Heisenberg square pyramid of five spins with a staggered mode

With Pauli matrices X, Y, Z, and no cut-off on the quanta, whose energy is the unit,
H = h + a†a + gV(a + a†), g = 0.5,
h = X₁X₂ + Y₁Y₂ + Z₁Z₂ + X₁X₃ + Y₁Y₃ + Z₁Z₃ + X₁X₄ + Y₁Y₄ + Z₁Z₄ + X₁X₅ + Y₁Y₅ + Z₁Z₅ + X₂X₃ + Y₂Y₃ + Z₂Z₃ + X₂X₅ + Y₂Y₅ + Z₂Z₅ + X₃X₄ + Y₃Y₄ + Z₃Z₄ + X₄X₅ + Y₄Y₅ + Z₄Z₅,
V = Z₁ − Z₂ − Z₃ − Z₄ − Z₅.
Enclose the lowest energy E.

Bounds, which may include a small safety margin, are rounded outwards (lower ones down, upper ones up). Gaps come from the printed numbers.

h has the lowest level −8.000. With |A|² = A†A, dropping |a + gV|² leaves h − 0.25V² ≥ −9.715, where
V² = 5 − 2(Z₁Z₂ + Z₁Z₃ + Z₁Z₄ + Z₁Z₅ − Z₂Z₃ − Z₂Z₄ − Z₂Z₅ − Z₃Z₄ − Z₃Z₅ − Z₄Z₅).
The bound ignores the commutators
C = [h, V] = 4i(X₁Y₂ − Y₁X₂ + X₁Y₃ − Y₁X₃ + X₁Y₄ − Y₁X₄ + X₁Y₅ − Y₁X₅),
D = [V, C] = −16(X₁X₂ + Y₁Y₂ + X₁X₃ + Y₁Y₃ + X₁X₄ + Y₁Y₄ + X₁X₅ + Y₁Y₅),
C†C = 128 − 32(Z₁Z₂ + Z₁Z₃ + Z₁Z₄ + Z₁Z₅ − X₂X₃ − Y₂Y₃ − X₂X₄ − Y₂Y₄ − X₂X₅ − Y₂Y₅ − X₃X₄ − Y₃Y₄ − X₃X₅ − Y₃Y₅ − X₄X₅ − Y₄Y₅).

Eigenstates have ⟨[H, Va]⟩ = ⟨(C − V)a − gV²⟩ = 0. Adding cg times this and its adjoint turns the square into |a + g(1 − c)V − gcC|², and leaves h − g²[(1 + c²)V² − c(1 − c)D + c²C†C]. Its lowest level, a lower bound on E for any c, is at least −9.482 at c = 0.03, −9.376 at 0.05, −9.288 at 0.1, −9.450 at 0.15 and −9.861 at 0.2 (near the best of eleven values tried, 8 ms in all). For c = 0.1 the operator is
h − 0.2525V² + 0.0225D − 0.0025C†C = −1.5825 + 0.64(X₁X₂ + Y₁Y₂ + X₁X₃ + Y₁Y₃ + X₁X₄ + Y₁Y₄ + X₁X₅ + Y₁Y₅) + 1.585(Z₁Z₂ + Z₁Z₃ + Z₁Z₄ + Z₁Z₅) + 0.92(X₂X₃ + Y₂Y₃ + X₂X₅ + Y₂Y₅ + X₃X₄ + Y₃Y₄ + X₄X₅ + Y₄Y₅) + 0.495(Z₂Z₃ + Z₂Z₅ + Z₃Z₄ + Z₄Z₅) − 0.08(X₂X₄ + Y₂Y₄ + X₃X₅ + Y₃Y₅) − 0.505(Z₂Z₄ + Z₃Z₅).

The adiabatic bound works with the coordinate q = (a + a†)/2 instead. The zero-point energy of an oscillator of frequency κ gives a†a ≥ (1 − κ²)q² − (1 − κ)/2, and what is left can be minimized at each q. The lowest level of h + qV is concave in q, so it lies above its chords, and its slope is at most 5 in size. At q = 0, ±0.4, …, ±3.2 it is at least −8.001, −8.753, −9.642, −10.623, −11.664, −12.745, −13.853, −14.981, −16.816. With κ = 0.15 the worst piece is −7.5 − 2.6025q + 0.9775q² − 0.425, at q ≈ 1.331, so E ≥ −9.658. A finer and wider grid gives −9.652 at κ = 0.15, and a coherent state at q = 1.3 gives E ≤ −9.188.

Ritz gives −8.595 with 1 quantum, −8.908 with 2, −9.166 with 4 and −9.23157 with 8. From below, E ≥ x if every 32×32 pivot Fₙ = h + n − x − (n + 1)g²VFₙ₊₁⁻¹V is positive, where a completed square shows Fₙ ≥ n/2 for large n. With that and Ritz at 36 quanta, E is in [−9.2321836, −9.2321835] (50 ms). Relative to the shift from h's level (≈ 1.23) the gaps are 39% (square), 4.5% (commutator) and 34% (adiabatic).

uncertified means | h | V² | D | C†C
lowest level at c = 0 | −7.89 | 7.31 | 36.95 | 128.00
at c = 0.1 | −7.64 | 7.97 | 30.28 | 128.00
Ritz state, with ⟨a†a⟩ ≈ 1.6 | −7.56 | 8.02 | 28.94 | 128.00

As g varies, with the lower bounds on the left:
g | square | commutator (c) | adiabatic (κ) | E | coherent state
0.125 | −8.100 | −8.062 (0.1) | −8.234 (0.75) | [−8.053, −8.052] | −8.044
0.25 | −8.405 | −8.259 (0.1) | −8.534 (0.5) | [−8.230, −8.229] | −8.201
0.375 | −8.935 | −8.638 (0.1) | −8.968 (0.3) | [−8.591, −8.590] | −8.543
0.5 | −9.715 | −9.288 (0.1) | −9.652 (0.15) | [−9.233, −9.232] | −9.188
0.75 | −14.852 | −14.642 (0.03) | −15.117 (0) | [−14.623, −14.622] | −14.613
1 | −25.525 | −25.362 (0.02) | −25.847 (0) | [−25.349, −25.348] | −25.345